Exactly solvable pieces for the spin-1/2 Heisenberg model on a modulated dice lattice, J = (2/3, −1/4, 1)

Spins 1/2 sit on an infinite dice lattice with a periodic pattern of couplings. Its 2D cell has twelve sites (A, B1 to B3, C1 to C6, D1, D2), and C4(0,1) is C4 shifted by (0,1) cells. Each cell's 24 bonds form three symmetry classes:
class 1, J₁ = 2/3: A–C1, A–C2, A–C3, A–C4(0,1), A–C5, A–C6 (making six-arm stars)
class 2, J₂ = −1/4: B1–C2, B1–C3, B1–C4, B1–C5(0,−1), B2–C1, B2–C3, B2–C4(1,0), B2–C6(1,−1), B3–C1(−1,0), B3–C2, B3–C5(−1,0), B3–C6 (making a connected net)
class 3, J₃ = 1: B1–D1, B1–D2, B2–D1(1,0), B2–D2, B3–D1, B3–D2(−1,1) (making a connected net)
H = Σ J Sᵢ·Sⱼ counts each bond once, with ħ = 1. Bound the ground-state energy per site, e.

Decimal bounds are rounded outwards (lower ones down, upper ones up). Gaps and percentages come from the printed numbers.

Let cₖ be the mean of ⟨S·S⟩ over class k. The classes have 1/2, 1 and 1/2 bonds per site, so e = (1/3)c₁ − (1/4)c₂ + (1/2)c₃. An operator inequality on a small piece, averaged over its symmetry copies, constrains c₁, c₂ and c₃ in any state. Minimizing e under such constraints gives a lower bound. A piece's sites are numbered as listed, and a sum of spins shares its letter with its quantum number.

Single bonds allow −3/4 ≤ c₁, c₂, c₃ ≤ 1/4, so e ≥ −11/16, with the optimum c = (−3/4, 1/4, −3/4).

Stars.
(a) On the three-arm star {D1, B1, B3, B2(−1,0)}, K = S₂+S₃+S₄ and T = S₁+K give S₁·K = (1/2)T(T+1) − (1/2)K(K+1) − 3/8, with minimum −5/4 at (K, T) = (3/2, 1) (next −3/4 at (1/2, 0), then 1/4 at (1/2, 1)). Its three bonds of class 3 give 3c₃ ≥ −5/4, which the last optimum's −9/4 violates.
(b) On the six-arm star {A, C1, C2, C3, C5, C6, C4(0,1)}, K = S₂+…+S₇ and T = S₁+K give S₁·K = (1/2)T(T+1) − (1/2)K(K+1) − 3/8, with minimum −2 at (K, T) = (3, 5/2) (next −3/2 at (2, 3/2), then −1 at (1, 1/2)). Its six bonds of class 1 give 6c₁ ≥ −2, which the last optimum's −9/2 violates.
By c₂ ≤ 1/4, (a) and (b), e = (1/4)(−c₂) + (1/6)(3c₃) + (1/18)(6c₁) ≥ −1/16 − 5/24 − 1/9 = −55/144, now at c = (−1/3, 1/4, −5/12).

Complete multipartite pieces gain nothing, as c = (−1/3, 1/4, −5/12) still satisfies both inequalities kept for these pieces: 2c₁ + 2c₂ ≥ −2, from equal weights on the square {A, B1, C2, C3} (opposite corners first); and 2c₂ + 2c₃ ≥ −2, from equal weights on the square {B1, B2, C3, D2} (opposite corners first).

Trial states give upper bounds.
Put B1, B2, B3, C1, C2, C3, C4, C5 and C6 down and A, D1 and D2 up in every cell. Then 6 of 6, 0 of 12 and 6 of 6 bonds are antiparallel, so c = (−1/4, 1/4, −1/4) and e ≤ −13/48 < −0.2708.
On each antiparallel bond, with i up and j down, now apply exp(−2iθ SˣᵢSʸⱼ), and write s = sin θ, u = cos θ. These gates commute, and a partner of spin S shortens a site's mean spin by u^(2S). Summing 2S over a site's partners gives m = 6 (A), 2 (B1, B2, B3), 1 (C1, C2, C3, C4, C5, C6) and 3 (D1, D2). With g = uᵐ⁻¹, a gated bond's ⟨S·S⟩ is multiplied by gᵢgⱼ + s(gᵢ + gⱼ), and any other's by u^(2S) for each partner that its ends don't share:
  c₁ = −(1/4)u⁵ − (1/4)s − (1/4)su⁵
  c₂ = (1/4)u³
  c₃ = −(1/4)u³ − (1/4)su − (1/4)su²
At s = 0.33, c ≈ (−0.3317, 0.2103, −0.3617) and e ≤ −0.3439.
Or isolate the six-arm star {A, C1, C2, C3, C5, C6, C4(0,1)}, the two-arm star {D2, B1, B2} and the bond {B3, D1}, repeated in every cell. Rotation-averaged ground states make all other bonds vanish. On {A, C1, C2, C3, C5, C6, C4(0,1)}, K = S₂+…+S₇ and T = S₁+K give (2/3)S₁·K = (1/3)T(T+1) − (1/3)K(K+1) − 1/4, with minimum −4/3 at (K, T) = (3, 5/2). On {D2, B1, B2}, K = S₂+S₃ and T = S₁+K give S₁·K = (1/2)T(T+1) − (1/2)K(K+1) − 3/8, with minimum −1 at (K, T) = (1, 1/2). So e ≤ (−4/3 − 1 − 3/4)/12 = −37/144 < −0.2569.

Each row keeps the pieces above it, except in the last column. Gaps run from the exact fractions above to the −0.3439 of the gated state, relative to its magnitude.
pieces added | inequalities kept for these pieces (the strongest for each left side) | e ≥ | gap | e ≥ from these and single bonds
single bonds | 6 | −0.6875 | 99.9% | −0.6875
stars | 9 | −0.3820 | 11% | −0.3820
complete multipartite pieces | 2 | −0.3820 | 11% | −0.6875
Of the inequalities kept in all rows together, seven aren't printed above, as no bound in the table needs them.

So −0.3820 ≤ e ≤ −0.3439. The gated state leaves slack 0.0397 in c₂ ≤ 1/4, 0.1649 in (a) and 0.0098 in (b). Multiplied by 1/4, 1/6 and 1/18, that is 26%, 72% and 1% of the gap of 0.0381 (99% in all, owing to rounding). With e ≤ −0.3439, single bonds and the lettered inequalities force −0.334 ≤ c₁ ≤ −0.219; c₂ ≥ 0.097; −0.417 ≤ c₃ ≤ −0.340. Separable pairs have c₃ ≥ −1/4, so there are entangled bonds in class 3.